Certifying the spin gap of a 2×6 ladder in the Hubbard model

The 12 sites have one orbital each, and the 16 bonds are 1–2–3–4–5–6, 7–8–9–10–11–12, 1–7, 2–8, 3–9, 4–10, 5–11 and 6–12. The Hamiltonian is H = −t Σ hᵢⱼ + U Σ nᵢ↑nᵢ↓, where hᵢⱼ = Σσ (c†ᵢσ cⱼσ + h.c.) hops along a bond. Here t = 1 and U = 3, so energies are in units of t.

For 11 electrons in this finite lattice model, E(S) is the lowest energy with total spin S. Which spin lies lowest, and by how much?

Bounds are rounded outwards (lower ones down, upper ones up). Gaps and ratios come from the rounded numbers.

The one-electron levels are ±2.802, ±2.247, ±1.445, ±0.802, ±0.555 and ±0.247, so 11 free electrons leave an open shell, with one in the orbital at −0.247. Site by site, the frontier orbital is (0.30, 0.37, 0.16, −0.16, −0.37, −0.30, −0.30, −0.37, −0.16, 0.16, 0.37, 0.30) at −0.247. The table has the first four of the six possible spins.

S | multiplets | free electrons | E(S) ≤ (Lanczos vector)
1/2 | 339,768 | −15.95 | −10.162
3/2 | 283,140 | −15.15 | −9.696
5/2 | 94,380 | −13.79 | −8.961
7/2 | 13,728 | −11.54 | −7.806

The trial states suggest Δ = E(3/2) − E(1/2) ≈ 0.466, but a positive lower bound on Δ needs a lower bound on E(3/2) above −10.162. We minimize ⟨H⟩ over moments for which ⟨A†B⟩ is a positive semidefinite matrix, and verify the dual solution in interval arithmetic. The sector enters as ⟨A†Z⟩ = 0 for Z = Σnᵢ − 11 and the total Sᶻ − S and S⁺, which annihilate a multiplet's top state. Moments are averaged over the four permutations of the sites that preserve H. Rung 0 draws A and B from 1, cᵢσ, nᵢ, nᵢ↑nᵢ↓, cᵢ↑cᵢ↓ and the spins Sᵢ, and each later rung adds a family, all together with adjoints, spin-rotated images and i ↔ j.

rung | added | moments | seconds | E(1/2) ≥ | E(3/2) ≥ | Δ ≥ | Δ ≤
0 | – | 255 and 255 | 0.2 | −15.949 | −15.147 | −4.985 | 6.253
1 | nᵢ↓cᵢ↑ on the 12 sites | 363 and 363 | 0.3 | −11.541 | −11.085 | −0.923 | 1.845
2 | Sᶻᵢcⱼ↑ + S⁻ᵢcⱼ↓ on the 16 bonds | 950 and 950 | 1.9 | −10.922 | −10.474 | −0.312 | 1.226
3 | Sᶻᵢcₖ↑ + S⁻ᵢcₖ↓ on the 18 pairs i, k two bonds apart | 2145 and 2145 | 13 | −10.725 | −10.317 | −0.155 | 1.029
4 | c†ⱼ↓cᵢ↑cᵢ↓ on the 16 bonds | 3498 and 3498 | 39 | −10.706 | −10.290 | −0.128 | 1.010
5 | c†ᵢσ cⱼσ′ and cᵢσ cⱼσ′ on the 16 bonds | 4238 and 4238 | 68 | −10.680 | −10.255 | −0.093 | 0.984

No rung proves Δ > 0: the last leaves 0.559 between the bounds on E(3/2), which is 1.2 times the expected gap. The differences of each rung's two lower bounds, 0.456, 0.448, 0.408, 0.416 and 0.425 from rung 1 on, are only estimates. At rung 3, a rotation-invariant mixture with only ⟨S²⟩ ≥ 15/4 has 1026 moments and gives E(3/2) ≥ −10.748, a loss of 0.431. Keeping Sᶻ = 3/2 but dropping the condition on S⁺ gives −10.317, with no loss at these digits.

Some uncertified moments at rung 5, beside the symmetry-averaged trial states', are:

moment | S = 1/2, optimum | S = 1/2, trial | S = 3/2, optimum | S = 3/2, trial
⟨Sᶻ₁⟩ | 0.054 | 0.042 | 0.152 | 0.162
⟨Sᶻ₂⟩ | 0.055 | 0.086 | 0.140 | 0.167
⟨Sᶻ₃⟩ | 0.016 | −0.003 | 0.083 | 0.047
⟨h₁₂⟩ | 0.954 | 0.912 | 0.876 | 0.829
⟨h₁₇⟩ | 0.996 | 1.123 | 0.965 | 1.040
⟨h₂₃⟩ | 1.037 | 1.094 | 0.897 | 0.899
⟨h₂₈⟩ | 0.531 | 0.486 | 0.658 | 0.667
⟨h₃₄⟩ | 0.913 | 0.833 | 0.932 | 1.054
⟨h₃₉⟩ | 0.675 | 0.694 | 0.691 | 0.594
electrons per orbital at −0.802 | 1.787 | 1.808 | 1.599 | 1.785
electrons per orbital at −0.555 | 1.517 | 1.756 | 1.247 | 0.987
electrons per orbital at −0.247 | 1.113 | 0.946 | 1.020 | 1.024
electrons per orbital at 0.247 | 0.371 | 0.182 | 0.763 | 0.946
electrons per orbital at 0.555 | 0.187 | 0.199 | 0.354 | 0.142

For other values of U the first rungs give these lower bounds on Δ.

U | E(1/2) ≤ | E(3/2) ≤ | difference | rung 1 | rung 2 | rung 3
−8 | −46.236 | −40.837 | 5.399 | 2.856 | 3.183 | 3.416
−2 | −21.715 | −20.384 | 1.331 | 0.515 | 0.607 | 0.761
1 | −13.640 | −12.988 | 0.652 | 0.322 | 0.449 | 0.510
2 | −11.715 | −11.170 | 0.545 | −0.331 | 0.043 | 0.155
4 | −8.944 | −8.536 | 0.408 | −1.383 | −0.598 | −0.395
8 | −6.236 | −5.959 | 0.277 | −2.257 | −1.109 | −0.814
16 | −4.458 | −4.333 | 0.125 | −2.560 | −1.228 | −0.909